O(8) quantum rotors on the simple cubic lattice

Each site of the infinite simple cubic lattice has a unit vector n with 8 components, whose squared angular momentum L² has levels l(l + 6). A site has 6 neighbours.
H = ½ Σ L_i² − 8 Σ_⟨ij⟩ n_i·n_j.
Bound the ground-state energy per site, e.

Bounds are rounded outwards (lower ones down, upper ones up). Gaps come from the printed bounds.

Write the coupling as −24n·γn, where the matrix γ has 1/6 on bonds. Then −1 ≤ γ ≤ 1, and dropping L² gives e ≥ −24. Next give each bond the share |γ_ij| of its ends' kinetic energy. Its ground state is rotation invariant, and there it is |γ_ij| times the pendulum L² − 48 cos θ, with cos θ = n_i·n_j, which is tridiagonal on the zonal harmonics C_l, since cos θ C_l = ((l + 6)C_(l+1) + l C_(l−1))/(2l + 6). Its off-diagonal entries are negative, so putting any positive numbers in place of the C_l bounds it by the least ratio of a row's value to its C_l. Successive ratios C_l/C_(l−1) = 0.452, 0.368, 0.303, 0.252, 0.213, 0.184, 0.207, 1, 1, … give at least −21.74. The shares add up to ½ per site, so e ≥ −10.870.

Completing a square gives L_i² ≥ div F_i − F_i² for any tangent field F_i. For a matrix B = b(γ), let F_i be the part of (Bn)_i tangent to the sphere, and s = n_i·(Bn)_i. Then L_i² ≥ 7(B_ii − s) + s² − (Bn)_i², and s² − 7s ≥ −49/4. What is left of H is a quadratic form in unit vectors, which its extreme eigenvalue bounds, so
e ≥ (7/2) tr b − 49/8 − ½ max(b² + 48γ),
with the trace taken per site and the maximum over −1 ≤ γ ≤ 1. Closed walks give tr γ² = 6/6² = 1/6, tr γ⁴ = 90/6⁴ and tr γ⁶ = 1860/6⁶, while tr γ = tr γ³ = tr γ⁵ = 0.
b = 6.06 − 3.96γ has tr b = 6.06 and b² + 48γ = 36.7236 + 0.0048γ + 15.6816γ² ≤ 52.41, so e ≥ −11.120.
b = 6.94 − 3.91γ − 2.18γ² has tr b ≈ 6.57667 and b² + 48γ = 48.1636 − 6.2708γ − 14.9703γ² + 17.0476γ³ + 4.7524γ⁴ ≤ 48.723, so e ≥ −7.469.
b = 6.95 − 3.45γ − 1.77γ² − 1.18γ³ has tr b = 6.655 and b² + 48γ = 48.3025 + 0.045γ − 12.7005γ² − 4.189γ³ + 11.2749γ⁴ + 4.1772γ⁵ + 1.3924γ⁶ ≤ 48.303, so e ≥ −6.984.
The spherical model's b = √(48 − 48γ) has tr b ≥ 6.7529 by Gauss quadrature, so e ≥ −6.490, which is the spin-wave energy less 49/8, but for rounding and the error of that quadrature.

From above, independent rotors with |ψ|² = exp(κ cos θ) have ⟨cos θ⟩ = m(κ) = I₄(κ)/I₃(κ) and energy (7/8)κm − 24m². At κ = 10, m = 0.6975 and e ≤ −5.573. If |ψ|² is the distribution of the directions of correlated Gaussian vectors, the bound is only −5.167.

The table collects the lower bounds, by the degree of b. Gaps to −5.573 are relative to the best trial state's |e|, 5.573.
method | e ≥ | gap | seconds
single bonds | −10.870 | 95% | –
degree 1 | −11.120 | 100% | 0.004
degree 2 | −7.469 | 34% | 0.01
degree 3 | −6.984 | 25% | 0.007
degree 5 | −6.615 | 19% | 0.02
degree 8 | −6.520 | 17% | 0.07
square root | −6.490 | 16% | 0.08
So −6.490 ≤ e ≤ −5.573. Second-order perturbation theory gives −(3 × 64)/56 ≈ −3.429, above a trial state. Spin waves give −24 + 7/2 × 6.753 ≈ −0.36, above a trial state.
The structure factor S(k) averages to n² = 1 over the zone. For k ≠ 0, reflection positivity caps each component's susceptibility at 1/ε, with ε = 48(1 − γ(k)), and its double commutator with H is 7/8. So S(k) ≤ ½√(56/ε), whose average is at most ½√56 × 0.161. The rest, at least 0.39, must sit at k = 0, which proves long-range order.

With N components, the coupling scaled as N(N − 1), and the better lower bound's gap relative to the size of the upper bound:
N | factor | e ≥ (bonds) | e ≥ (square root) | e ≤ | state | gap
2 | 1/28 | −0.432 | −0.345 | −0.263 | product | 31%
3 | 3/28 | −1.233 | −0.862 | −0.699 | product | 23%
5 | 5/14 | −3.96 | −2.51 | −2.10 | product | 20%
9 | 9/7 | −13.92 | −8.23 | −7.08 | product | 16%
16 | 30/7 | −45.84 | −26.14 | −23.35 | Gaussian | 12%
32 | 124/7 | −187.98 | −104.73 | −99.01 | Gaussian | 5.8%